Effective mass along ∇z from the ground state's density, in a tetragonal lattice with space group P4₂/mcm

In the infinite continuum, H = −∇² + (∇²√ρ)/√ρ has ground state √ρ, where

ρ = 1 + 0.25 C₁ − 0.7 C₂
C₁ = cos x + cos y
C₂ = sin x sin y cos z

The coordinates are the phases of the reciprocal basis vectors, in which ∇² = ∂x² + ∂y² + 1.5∂z². For small k along ∇z the lowest band is φ|k|². Bound φ = m/m*, which is also a mean-field condensate's superfluid fraction at this density.

Bounds are rounded outwards (lower ones down, upper ones up). Percentages come from the printed numbers.

For periodic u, the state √ρ exp(iκ(z + u)) has energy κ²J, where J = ⟨ρ|∇(z + u)|²⟩ is a mean over the cell. The best u is exact to order κ², so φ = min J/1.5. Subdividing the cell proves 0.21 ≤ ρ ≤ 1.79, so φ ≥ 0.21. By Cauchy–Schwarz, any conserved current also gives a lower bound. A uniform one gives φ ≥ 1/⟨1/ρ⟩ ≥ 0.84, and straight streamlines (Leggett) the mean of each line's harmonic mean, φ ≥ 0.92. At fixed z, ρ averages to 1, so no u(z) improves on φ ≤ 1.

Any u has a residual r = ∇·ρ∇(z + u), and correcting it would lower J by exactly ⟨r (−∇·ρ∇)⁻¹ r⟩. Replacing ρ there by its extremes puts the minimum between J − R/0.21 and J − R/1.79, where R = ⟨r (−∇²)⁻¹ r⟩. These five waves are needed, with −∇²f = tf:

wave | t | mean square
f₁ = sin x sin y sin z | 3.5 | 1/8
f₂ = sin 2z | 6 | 1/2
f₃ = sin 2x sin y sin z + sin x sin 2y sin z | 6.5 | 1/4
f₄ = cos 2x sin 2z + cos 2y sin 2z | 10 | 1/2
f₅ = cos 2x cos 2y sin 2z | 14 | 1/8

∇z·∇C₁ = 0 and ∇z·∇C₂ = −1.5 f₁. So u = 0 has r = 1.05 f₁ and R = 1.05²×(1/8)/3.5 ≈ 0.039375, giving 0.875 ≤ φ ≤ 0.986, which gains nothing from below. Next vary u in f₁.

−∇·(C₁∇f₁) = (9/4) f₃
−∇·(C₂∇f₁) = (3/8) f₂ − (5/8) f₄ + (7/8) f₅

With coefficient c₁, J = 1.5 − 0.2625 c₁ + 0.4375 c₁². Near its minimum, u = 0.3 f₁ has J ≈ 1.46063 and
r = 0.07875 f₂ − 0.16875 f₃ − 0.13125 f₄ + 0.18375 f₅.
Then R ≈ 0.002775 (39% from f₃, 31% from f₄, 19% from f₂ and the rest from f₅), so 0.9649 ≤ φ ≤ 0.9728. The best u has the symmetry of ∇z·∇ρ, and all such waves up to a cutoff give:

symmetrized waves in u | J/1.5 ≤ | φ ≥ | φ ≤ | width/(1 − φ) | time
1 with t ≤ 3.5 | 0.9738 | 0.9649 | 0.9728 | 28% | 1 ms
3 with t ≤ 6.5 | 0.9727 | 0.9680 | 0.9721 | 14% | 0.8 ms
7 with t ≤ 10 | 0.9720 | 0.9701 | 0.9718 | 6.0% | 0.8 ms
16 with t ≤ 18.5 | 0.97156 | 0.97123 | 0.97152 | 1.0% | 0.9 ms
37 with t ≤ 31 | 0.971471 | 0.971428 | 0.971466 | 0.13% | 1 ms
82 with t ≤ 54 | 0.9714579 | 0.9714544 | 0.9714575 | 0.011% | 2 ms
181 with t ≤ 89.5 | 0.97145675 | 0.97145661 | 0.97145674 | 0.00046% | 4 ms

So 1.02938191 ≤ m*/m ≤ 1.02938206. Second order in ρ − 1 gives 1 − 0.039375/1.5, which is provably too high, by about 8.0% of 1 − φ. Along ∇x, φ lies in [0.9472, 0.9473], so that direction is heavier.

Changing the modulation gives:

ρ | second order | certified φ
1 + 0.125 C₁ − 0.35 C₂ | 0.9934 | [0.9933, 0.9934]
1 − 0.7 C₂ | 0.9738 | [0.9724, 0.9725]
1 + 0.25 C₁ | 1 | 1